Anticommutation bounds for the Kitaev model on a trivalent cage of 2 triangles, 2 quadrilaterals, 3 pentagons and 1 heptagon

With Pauli matrices X, Y, Z on 12 sites, H is the sum of
XᵢXⱼ on i–j = 1–3, 2–10, 4–9, 5–6, 7–8, 11–12
YᵢYⱼ on i–j = 1–11, 2–3, 4–5, 6–7, 8–12, 9–10
3ZᵢZⱼ on i–j = 1–2, 3–4, 5–7, 6–12, 8–9, 10–11
Bound its lowest eigenvalue E₀.

Bounds are rounded outwards (lower ones down, upper ones up). Percentages come from the printed bounds.

The 18 terms alone give E₀ ≥ −12×1 − 6×3 = −30. If strings P anticommute in pairs, (Σ cP)² = Σ c². Split H into such groups, and add up their minima:
  X₁X₃ + Y₂Y₃ + 3Z₁Z₂ ≥ −√11
  X₂X₁₀ + Y₉Y₁₀ + 3Z₁₀Z₁₁ ≥ −√11
  X₄X₉ + Y₄Y₅ + 3Z₃Z₄ ≥ −√11
  X₅X₆ + Y₆Y₇ + 3Z₅Z₇ ≥ −√11
  X₇X₈ + 3Z₈Z₉ ≥ −√10
  X₁₁X₁₂ + Y₈Y₁₂ + 3Z₆Z₁₂ ≥ −√11
  Y₁Y₁₁ ≥ −1
So E₀ ≥ −5×√11 − √10 − 1 ≥ −20.746.

Halving some terms between two groups does better:
  0.5X₁X₃ + 0.5Y₁Y₁₁ + 1.5Z₁Z₂ ≥ −√2.75
  0.5X₁X₃ + 0.5Y₂Y₃ + 1.5Z₃Z₄ ≥ −√2.75
  0.5X₂X₁₀ + 0.5Y₂Y₃ + 1.5Z₁Z₂ ≥ −√2.75
  0.5X₂X₁₀ + 0.5Y₉Y₁₀ + 1.5Z₁₀Z₁₁ ≥ −√2.75
  0.5X₄X₉ + 0.5Y₄Y₅ + 1.5Z₃Z₄ ≥ −√2.75
  0.5X₄X₉ + 0.5Y₉Y₁₀ + 1.5Z₈Z₉ ≥ −√2.75
  0.5X₅X₆ + 0.5Y₄Y₅ + 1.5Z₅Z₇ ≥ −√2.75
  0.5X₅X₆ + 0.5Y₆Y₇ + 1.5Z₆Z₁₂ ≥ −√2.75
  0.5X₇X₈ + 0.5Y₆Y₇ + 1.5Z₅Z₇ ≥ −√2.75
  0.5X₇X₈ + 0.5Y₈Y₁₂ + 1.5Z₈Z₉ ≥ −√2.75
  0.5X₁₁X₁₂ + 0.5Y₁Y₁₁ + 1.5Z₁₀Z₁₁ ≥ −√2.75
  0.5X₁₁X₁₂ + 0.5Y₈Y₁₂ + 1.5Z₆Z₁₂ ≥ −√2.75
So E₀ ≥ −12×√2.75 ≥ −19.900.

From above, take a stabilizer state with Z₁Z₂ = Z₃Z₄ = Z₅Z₇ = Z₆Z₁₂ = Z₈Z₉ = Z₁₀Z₁₁ = −1. The other 12 terms average 0, as each anticommutes with one of these (X₁X₃ with Z₁Z₂, X₂X₁₀ with Z₁Z₂, X₄X₉ with Z₃Z₄, X₅X₆ with Z₅Z₇, X₇X₈ with Z₅Z₇, X₁₁X₁₂ with Z₆Z₁₂, Y₁Y₁₁ with Z₁Z₂, Y₂Y₃ with Z₁Z₂, …). So E₀ ≤ −6×3 = −18.

A Lanczos vector on 4096 states certifies E₀ ≤ −19.18226. Relative to that upper bound, the groups are 3.7% off and the stabilizer state 6.2%. A moment bound minimizes ⟨H⟩ requiring only ⟨O†O⟩ ≥ 0, for O in the span of 1 and:
  the 36 single Paulis (18 moments after symmetry): no gain over −30
  the 18 terms, knowing only which anticommute (Lovász): E₀ ≥ −19.900, 3.7% off
  the terms, with their true products (135 moments): E₀ ≥ −19.900, 3.7% off
  + all strings on a site or bond (251 moments): E₀ ≥ −19.900, 3.7% off
  + products of touching terms (623 moments, 0.2 s): E₀ ≥ −19.224, 0.22% off
  + products of any two terms (1975 moments, 4 s): E₀ ≥ −19.1836, 0.0070% off

Uncertified means of each type of term:
term | Lovász | last relaxation | a ground state
XX | −0.301 | −0.198 | −0.199
YY | −0.301 | −0.200 | −0.199
ZZ | −0.905 | −0.933 | −0.933